Boundary terms in a cluster bound for the Hubbard model on the plaquette ladder at n = 1

Spin-½ electrons move on an infinite one-dimensional lattice with sites A, B, C and D in each cell. Each cell's bonds, with the far end's cell offset in brackets, are of three types:
  α (in plaquettes): A–B, C–D, with t = 1
  β (in plaquettes): A–C, B–D, with t = 1
  γ (between plaquettes): B–A(1), D–C(1), with t = 0.5
Each site has three bonds.

  H = −Σ_bonds t T_ij + Σ_sites (U/2) q_i²,

with T_ij = Σ_σ (c†_iσ c_jσ + h.c.) and q_i = n_i − 1. Here U = 12. There is n = 1 electron per site, and e is the ground-state energy per site.

Take the cluster A0 B0 C0 D0 A1, with sites numbered 1 to 5 in that order. Sites are named by position, so B1 is site B of cell 1. Which equalities between the means of equivalent operators raise its lower bound on e most, once the weights of H's own terms are optimized?

Bounds are rounded outwards (lower ones down, upper ones up). Gaps and percentages come from the printed numbers.

Averaging a ground state over the lattice's symmetries keeps its energy and gives equivalent terms equal means. All sites are equivalent. So if a cluster operator h has the same total coefficient, for each type of term, as one cell of H, then 4e = ⟨h⟩, which is at least the lowest level λ of h over all sectors of particle number and Sᶻ. Particle–hole symmetry makes a chemical potential unnecessary. A cluster's means refer to the lowest state of h, or to a mixture if there are several. The cluster has the bonds α 12 34, β 13 24, γ 25. Equal weights give
  h = −(T_12 + T_13 + T_24 + T_25 + T_34) + 4.8(q_1² + q_2² + q_3² + q_4² + q_5²),
and e ≥ −0.33434. The largest sector has 100 states. Some of the means that should agree are (uncertified)
  q_1² 0.047, q_2² 0.068, q_3² 0.052, q_4² 0.047, q_5² 0.029;
  T_12 0.438, T_34 0.533;
  T_13 0.533, T_24 0.438.
The optimized weights round to
  h = −1.59 T_12 − 0.41 T_34 − 0.41 T_13 − 1.59 T_24 − T_25 + 3.21 q_1² + 16.68 q_2² + 0.94 q_3² + 3.21 q_4² − 0.04 q_5².
With 0, 1, 2, … electrons the lowest levels are about 24.00, 6.90, 2.85, −0.06, −1.071, −1.069, −1.071, −0.06, 2.85, 6.90, 24.00. The proved minimum gives e ≥ −1.07133/4 ≥ −0.26784. A separate certificate, not shown, has less rounded coefficients, and its own minimum over all particle numbers gives −0.26730.

Upper bounds come from trial states. Uncorrelated sites, filled at random so as to minimize just the on-site terms, have energy 0. A Hartree–Fock state (local spins up to 0.48, hardly any net spin) gives e ≤ −0.18436. Matrix-product states of bond dimension 16, 40 and 100 give e ≤ −0.24426, −0.24607 and −0.24608. A gap is the distance from a lower bound to −0.24608, relative to the energy 0.24608 gained over the uncorrelated sites.

If operators F and G are equivalent in the lattice, a multiple of F − G may be added to h, and the best one forces ⟨F⟩ = ⟨G⟩. We write S_i for the spin at i, X_ij = Σ_σ (c†_iσ c_jσ + h.c.)(n_i,−σ − ½), Y_ij = Σ_σ (c†_iσ c_jσ + h.c.)(n_i,−σ − n_j,−σ)² and S_ij = ½ c†_i σ c_j + h.c. (σ being the Pauli matrices). For the five types of operator whose means disagree most, among simple ones on up to three orbitals, imposing just the most violated relation gives
  S_3·S_14 − S_2·S_14, with mean 0.124: e ≥ −0.26352;
  Y_34 − Y_12, with mean 0.028: e ≥ −0.26424;
  Y_13 − Y_24, with mean 0.028: e ≥ −0.26424;
  X_54 − X_45, with mean 0.028: e ≥ −0.26658;
  q_1² T_24 − q_4² T_13, with mean 0.018: e ≥ −0.26525.
Each step below makes such trials and keeps the best, reoptimizing all coefficients. An arrow is a translation, and ~ another symmetry.
step | F | G | their sites | ⟨F⟩, ⟨G⟩ before | both after | lower bound | its rise as a share of the starting gap
1 | S_3·S_14 | S_2·S_14 | C0 A0 D0 ~ B0 A0 D0 | 0.074, −0.050 | 0.004 | −0.26352 | 18%
2 | X_14 | X_23 | A0 D0 ~ B0 C0 | 0.040, 0.027 | 0.028 | −0.26087 | 12%
3 | X_41 | X_32 | D0 A0 ~ C0 B0 | 0.046, 0.028 | 0.040 | −0.25963 | 5.8%
4 | X_54 | X_45 | A1 D0 ~ D0 A1 | 0.032, −0.001 | 0.011 | −0.25878 | 4.0%
5 | Y_34 | Y_12 | C0 D0 ~ A0 B0 | 0.454, 0.441 | 0.441 | −0.25814 | 3.0%
6 | S_1·S_23 | S_3·S_14 | A0 B0 C0 ~ C0 A0 D0 | 0.029, 0.004 | 0.015 | −0.25719 | 4.5%
7 | Y_13 | Y_24 | A0 C0 ~ B0 D0 | 0.430, 0.423 | 0.425 | −0.25692 | 1.3%
8 | q_2² S_1·S_4 | q_3² S_1·S_4 | B0 A0 D0 ~ C0 A0 D0 | 0.001, −0.003 | 0.001 | −0.25489 | 10%
9 | S_4·S_23 | S_1·S_23 | D0 B0 C0 ~ A0 B0 C0 | 0.026, 0.015 | 0.020 | −0.25440 | 2.3%
10 | S_1·S_2 | S_3·S_4 | A0 B0 ~ C0 D0 | −0.459, −0.464 | −0.459 | −0.25439 | 0.05%

At step 8 the largest mismatch, 0.008 between S_1·S_3 and S_2·S_4, would have gained 0.00003, against 0.00203 for the one kept.

Optimizing the weights of H's terms imposes 6 relations and gives −0.26730. Whole families, with P_ij = c†_i↑ c†_i↓ c_j↓ c_j↑ + h.c. and R_kij = c†_k↑ c†_k↓ (c_i↓ c_j↑ + c_j↓ c_i↑) + h.c., add to that:
family | more relations | lower bound | share of that gap closed
+ q_k² S_i·S_j | 9 | −0.25894 | 39%
+ Y_ij | 2 | −0.26203 | 25%
+ X_ij | 4 | −0.26227 | 24%
+ R_kij | 3 | −0.26280 | 21%
+ S_k·S_ij | 3 | −0.26348 | 18%
+ q_i² q_j² | 3 | −0.26355 | 18%
+ P_ij | 3 | −0.26380 | 16%
+ q_k T_ij | 3 | −0.26427 | 14%
+ q_i q_j | 3 | −0.26451 | 13%
+ q_k² T_ij | 6 | −0.26458 | 13%
+ S_i·S_j | 3 | −0.26623 | 5.0%
+ the families on up to two orbitals together | 18 | −0.25657 | 51%
+ the families on up to three orbitals together | 42 | −0.25297 | 68%
The first eight families' largest mismatches at the optimized weights are q_2² S_1·S_4 0.002 against q_4² S_2·S_3 −0.003; Y_34 0.452 against Y_12 0.424; X_54 0.019 against X_45 −0.009; R_314 0.038 against R_214 0.034; S_3·S_14 0.074 against S_2·S_14 −0.050; q_3² q_4² 0.020 against q_1² q_2² 0.017; P_23 −0.0004 against P_14 −0.003; q_2 T_14 −0.034 against q_3 T_14 −0.038.
The last row took 1 s from a warm start, and the ten chosen relations reach 90% of its gain over their starting point.

The gap 0.00689 of the best bound splits among the terms of H by the difference of their uncertified means:
term | coefficient per site | mean in the bound | in the best trial state | part of the gap
q_i² | 6 | 0.03843 | 0.03645 | −0.0119
T_ij on α bonds | −0.5 | 0.45211 | 0.44267 | 0.0047
T_ij on β bonds | −0.5 | 0.42484 | 0.43588 | −0.0055
T_ij on γ bonds | −0.25 | 0.18037 | 0.10210 | 0.0196

Result: −0.25297 ≤ e ≤ −0.24608, a gap of 2.8%. The lower bound comes from adding the families on up to three orbitals together, by a separate certificate that is not shown. The best mean-field energy found, −0.18436, is too high by 0.06172 to 0.06861.